Three-index conditions on a few orbitals: quartet NiCH₂⁺, (9e, 7o)

The model geometry, chosen for the quartet, is planar C2v, with these bond lengths in Å: Ni–C 1.84; each C–H 1.11. Angle: H1–C–H2 126°. H is the Coulomb Hamiltonian of 9 electrons in the 7 natural orbitals of a ⁴B₂ CASSCF/cc-pVDZ solution, with 13 inner orbitals (7 a₁, 2 b₁, 4 b₂) kept full. This finite model is defined by its integrals in double precision, and its lower bounds say nothing about the continuum.

Orbitals (C2v labels; main atomic weights):
1 (a₁): σ(C–H); C 2s 52%, H 1s 39%
2 (b₁): Ni 3d
3 (a₁): σ(Ni–C); C 2p 56%, Ni 3d 16%
4 (a₁): on Ni; Ni 3d 81%, Ni 4s 10%
5 (b₁): C 2p
6 (a₂): Ni 3d
7 (a₁): σ*(Ni–C); Ni 4s 61%, C 2p 16%, non-valence 13%

The determinant Φ with occupations |2221110⟩ and unpaired spins up lies at −1545.5597 hartree. E is H's lowest quartet eigenvalue, in millihartree (mEh) from there, and −E will be called the correlation energy. On which orbitals must T1 and T2′ be imposed to mend the DQG lower bound?

Energy bounds are rounded outwards (lower ones down, upper ones up). The gaps and percentages that follow come from the printed numbers, and are rounded up where marked ≤.

⟨H⟩ is linear in the one- and two-electron density matrices (the moments), so its minimum under conditions that every state obeys is a lower bound, here certified in interval arithmetic. The minimizing moments are called the optimum. With annihilators a, occupations n = a†a and their total N, ⟨B†B⟩ ≥ 0 for any linear combination B of monomials aa (D), a†a† (Q) or a†a (G). For aaa (T1) or a†aa (T2), the three-electron terms cancel in ⟨B†B + BB†⟩ ≥ 0. T2′ is ⟨B†B + CC†⟩ ≥ 0, where C is of type a†aa and B adds single annihilators to it. With S_z = S = 3/2, the sum rules are ⟨X(N↑ − 6)⟩ = ⟨X(N↓ − 3)⟩ = ⟨XS₊⟩ = 0 for X = 1 or a†a.

Full CI (64 ⁴B₂ functions) gives a state Ψ with the leading weights |2221110⟩ 0.952, |2211111⟩ 0.022, |2201112⟩ 0.016, |2112210⟩ 0.0047, |2202111⟩ 0.0029, |2111211⟩ 0.0011 and occupations 1.999, 1.994, 1.933, 1.007, 1.006, 1.000, 0.060. Ψ proves E ≤ −29.5395 and is numerically exact, so a lower bound's gap to that is its own slack. DQG gives E ≥ −30.049 in 0.6 s, a gap of 0.5095 mEh, or 1.7% of the correlation energy.

Restricted to k orbitals, T1 and T2′ are matrices with one row for each operator, or C(2k,3) + 2k C(2k,2) + 2k rows. The DQG optimum, with (uncertified) occupations 1.998, 1.991, 1.932, 1.010, 1.007, 1.001, 0.061, violates them by over 10⁻⁵ on 3 of the 21 pairs, 19 of the 35 triples and 34 of the 35 quadruples of orbitals. An eigenvalue is the least value of a condition's mean square over B with coefficients of norm 1. Each line below adds the conditions on one of the most violated sets to DQG, or on all sets of a size at once, as separate matrices.
orbitals | rows | lowest eigenvalue | E ≥ | DQG gap closed
{2,6} | 32 | −0.00052 | −30.028 | 4.1%
{2,5} | 32 | −0.00034 | −30.046 | 0.6%
{2,3,7} | 116 | −0.00088 | −30.037 | 2.4%
{2,5,6} | 116 | −0.00052 | −30.022 | 5.3%
{1,2,6} | 116 | −0.00052 | −30.028 | 4.1%
{2,3,5,7} | 288 | −0.0014 | −30.012 | 7.3%
{2,3,4,7} | 288 | −0.0012 | −30.008 | 8.0%
{1,2,3,7} | 288 | −0.00092 | −30.033 | 3.1%
{2,3,6,7} | 288 | −0.00088 | −30.020 | 5.7%
all pairs | 672 | – | −30.023 | 5.1%
all triples | 4060 | – | −30.010 | 7.7%

Now grow the best of those quadruples, 2 [Ni 3d], 3 [σ(Ni–C)], 4 [on Ni] and 7 [σ*(Ni–C)], by adding each time the orbital that exposes the lowest eigenvalue. The DQG optimum violates T1 on the set. Take B₁ = a₇↓a₄↑a₃↓, B₂ = a₇↓a₇↑a₃↓ and B₃ = a₇↑a₄↓a₃↓ (braces are anticommutators).
rounded mean of | Ψ | DQG
{B₁†, B₁} = n₃↓n₄↑n₇↓ + (1−n₃↓)(1−n₄↑)(1−n₇↓) = 1 − n₃↓ − n₄↑ − n₇↓ + n₃↓n₄↑ + n₃↓n₇↓ + n₄↑n₇↓ | 0.01213 | 0.01206
{B₂†, B₂} = n₃↓n₇↑n₇↓ + (1−n₃↓)(1−n₇↑)(1−n₇↓) | 0.00489 | 0.00551
{B₃†, B₃} = n₃↓n₄↓n₇↑ + (1−n₃↓)(1−n₄↓)(1−n₇↑) | 0.00338 | 0.00286
{B₁†, B₂} = [n₃↓n₇↓ − (1−n₃↓)(1−n₇↓)]a†₄↑a₇↑ = −(1 − n₃↓ − n₇↓)a†₄↑a₇↑ | −0.00001 | 0.00042
{B₁†, B₃} = [n₃↓ + (1−n₃↓)]a†₄↑a†₇↓a₇↑a₄↓ = a†₄↑a†₇↓a₇↑a₄↓ | −0.00587 | −0.00586
{B₂†, B₃} = −[n₃↓n₇↑ − (1−n₃↓)(1−n₇↑)]a†₇↓a₄↓ = (1 − n₃↓ − n₇↑)a†₇↓a₄↓ | 0.00134 | 0.00130
For B = 2B₁ − B₂ + 4B₃, the last column gives ⟨B†B + BB†⟩ = 4×0.01206 + 0.00551 + 16×0.00286 − 4×0.00042 − 16×0.00586 − 8×0.00130 = −0.00633, against 0.00289 in Ψ.
The DQG optimum violates T2′ on the set. Take B₁ = a†₂↓a₇↓a₇↑ and B₂ = a†₂↓a₇↑a₃↓.
rounded mean of | Ψ | DQG
{B₁†, B₁} = (1−n₂↓)n₇↑n₇↓ + n₂↓(1−n₇↑)(1−n₇↓) = n₂↓ − n₂↓n₇↑ − n₂↓n₇↓ + n₇↑n₇↓ | 0.9520 | 0.9499
{B₂†, B₂} = (1−n₂↓)n₃↓n₇↑ + n₂↓(1−n₃↓)(1−n₇↑) | 0.0031 | 0.0021
{B₁†, B₂} = −[(1−n₂↓)n₇↑ − n₂↓(1−n₇↑)]a†₇↓a₃↓ = (n₂↓ − n₇↑)a†₇↓a₃↓ | −0.0501 | −0.0504
In the last column the cross term's size exceeds the Cauchy–Schwarz limit √(0.9499×0.0021) = 0.0447. For B = B₁ + 15B₂, ⟨B†B + BB†⟩ = 0.9499 + 225×0.0021 − 30×0.0504 = −0.0896, against 0.1465 in Ψ. With 288 rows on {2,3,4,7} (0.9 s), E ≥ −30.008: 8.0% of the DQG gap is closed.

Adding orbital 1, 5 or 6 would expose an eigenvalue of −0.00049, −0.00060 or −0.00048, so 5 [C 2p] is next. The previous optimum violates T1 on the enlarged set. For B = a₅↓a₅↑a₂↓, {B†, B} = n₂↓n₅↑n₅↓ + (1−n₂↓)(1−n₅↑)(1−n₅↓) = 1 − n₂↓ − n₅↑ − n₅↓ + n₂↓n₅↑ + n₂↓n₅↓ + n₅↑n₅↓ has the rounded mean 0.0000 in Ψ, but −0.0002 in that optimum.
The previous optimum violates T2′ on the enlarged set. Take B₁ = a†₃↑a₅↑a₂↓, B₂ = a†₄↓a₅↓a₂↓, B₃ = a†₃↓a₅↓a₂↓ and B₄ = a†₇↓a₅↓a₂↓.
rounded mean of | Ψ | optimum
{B₁†, B₁} = n₂↓(1−n₃↑)n₅↑ + (1−n₂↓)n₃↑(1−n₅↑) = n₃↑ − n₂↓n₃↑ + n₂↓n₅↑ − n₃↑n₅↑ | 0.02188 | 0.02219
{B₂†, B₂} = n₂↓(1−n₄↓)n₅↓ + (1−n₂↓)n₄↓(1−n₅↓) | 0.00285 | 0.00315
{B₃†, B₃} = n₂↓(1−n₃↓)n₅↓ + (1−n₂↓)n₃↓(1−n₅↓) | 0.00274 | 0.00291
{B₄†, B₄} = n₂↓n₅↓(1−n₇↓) + (1−n₂↓)(1−n₅↓)n₇↓ | 0.00282 | 0.00262
{B₁†, B₂} = −[n₂↓ + (1−n₂↓)]a†₄↓a†₅↑a₅↓a₃↑ = −a†₄↓a†₅↑a₅↓a₃↑ | 0.00282 | 0.00280
{B₁†, B₃} = −[n₂↓ + (1−n₂↓)]a†₃↓a†₅↑a₅↓a₃↑ = −a†₃↓a†₅↑a₅↓a₃↑ | −0.00258 | −0.00256
{B₁†, B₄} = [n₂↓ + (1−n₂↓)]a†₅↑a†₇↓a₅↓a₃↑ = a†₅↑a†₇↓a₅↓a₃↑ | 0.00669 | 0.00656
{B₂†, B₃} = −[n₂↓n₅↓ − (1−n₂↓)(1−n₅↓)]a†₃↓a₄↓ = (1 − n₂↓ − n₅↓)a†₃↓a₄↓ | 0.00000 | 0.00043
{B₂†, B₄} = −[n₂↓n₅↓ − (1−n₂↓)(1−n₅↓)]a†₇↓a₄↓ = (1 − n₂↓ − n₅↓)a†₇↓a₄↓ | 0.00002 | −0.00017
{B₃†, B₄} = −[n₂↓n₅↓ − (1−n₂↓)(1−n₅↓)]a†₇↓a₃↓ = (1 − n₂↓ − n₅↓)a†₇↓a₃↓ | 0.00003 | 0.00008
For B = 2B₁ − 2B₂ + 2B₃ − 5B₄, the last column gives ⟨B†B + BB†⟩ = 4×0.02219 + 4×0.00315 + 4×0.00291 + 25×0.00262 − 8×0.00280 − 8×0.00256 − 20×0.00656 − 8×0.00043 − 20×0.00017 − 20×0.00008 = −0.00402, against 0.00318 in Ψ. With 580 rows on {2,3,4,5,7} (1.5 s), E ≥ −29.883: 33% of the DQG gap is closed.

Adding orbital 1 or 6 would expose an eigenvalue of −0.00087 or −0.00071, so 1 [σ(C–H)] is next. The previous optimum violates T1 on the enlarged set. Take B₁ = a₇↓a₂↓a₁↓ and B₂ = a₅↓a₃↓a₁↓.
rounded mean of | Ψ | optimum
{B₁†, B₁} = n₁↓n₂↓n₇↓ + (1−n₁↓)(1−n₂↓)(1−n₇↓) = 1 − n₁↓ − n₂↓ − n₇↓ + n₁↓n₂↓ + n₁↓n₇↓ + n₂↓n₇↓ | 0.0195 | 0.0199
{B₂†, B₂} = n₁↓n₃↓n₅↓ + (1−n₁↓)(1−n₃↓)(1−n₅↓) | 0.0004 | −0.0002
{B₁†, B₂} = [n₁↓ + (1−n₁↓)]a†₂↓a†₇↓a₅↓a₃↓ = a†₂↓a†₇↓a₅↓a₃↓ | −0.0025 | −0.0030
The last column's −0.0002 for B₂ is already impossible, and the cross term makes it worse. For B = B₁ + 4B₂, ⟨B†B + BB†⟩ = 0.0199 − 16×0.0002 − 8×0.0030 = −0.0073, against 0.0059 in Ψ.
The previous optimum violates T2′ on the enlarged set. Take B₁ = a†₅↑a₃↑a₁↓ and B₂ = a†₂↓a₃↓a₁↓.
rounded mean of | Ψ | optimum
{B₁†, B₁} = n₁↓n₃↑(1−n₅↑) + (1−n₁↓)(1−n₃↑)n₅↑ = n₅↑ + n₁↓n₃↑ − n₁↓n₅↑ − n₃↑n₅↑ | 0.00278 | 0.00289
{B₂†, B₂} = n₁↓(1−n₂↓)n₃↓ + (1−n₁↓)n₂↓(1−n₃↓) | 0.00047 | 0.00028
{B₁†, B₂} = [n₁↓ + (1−n₁↓)]a†₂↓a†₃↑a₅↑a₃↓ = a†₂↓a†₃↑a₅↑a₃↓ | −0.00099 | −0.00119
In the last column the cross term's size exceeds the Cauchy–Schwarz limit √(0.00289×0.00028) = 0.00090. For B = B₁ + 2B₂, ⟨B†B + BB†⟩ = 0.00289 + 4×0.00028 − 4×0.00119 = −0.00075, against 0.00070 in Ψ. With 1,024 rows on {1,2,3,4,5,7} (4.4 s), E ≥ −29.5514: 98% of the DQG gap is closed.

Orbital 6 [Ni 3d] comes last. With 1,652 rows on {1,2,3,4,5,6,7} (6.3 s), E ≥ −29.5396: 99.98% of the DQG gap is closed, and 0.0001 mEh (≤ 0.00034% of the correlation energy) is left.

Leaving one orbital out loses part of the full gain, from DQG to T1 and T2′ on all orbitals:
orbital | occupation in Ψ | E ≥ | share of the full gain lost
1 [σ(C–H)] | 1.999 | −29.6388 | 19%
2 [Ni 3d] | 1.994 | −29.764 | 44%
3 [σ(Ni–C)] | 1.933 | −29.953 | 81%
4 [on Ni] | 1.007 | −29.824 | 56%
5 [C 2p] | 1.006 | −29.761 | 43%
6 [Ni 3d] | 1.000 | −29.5514 | 2.3%
7 [σ*(Ni–C)] | 0.060 | −29.859 | 63%

So 6 of the 7 orbitals, with 62% of the rows, bring 98% of what all 7 gain.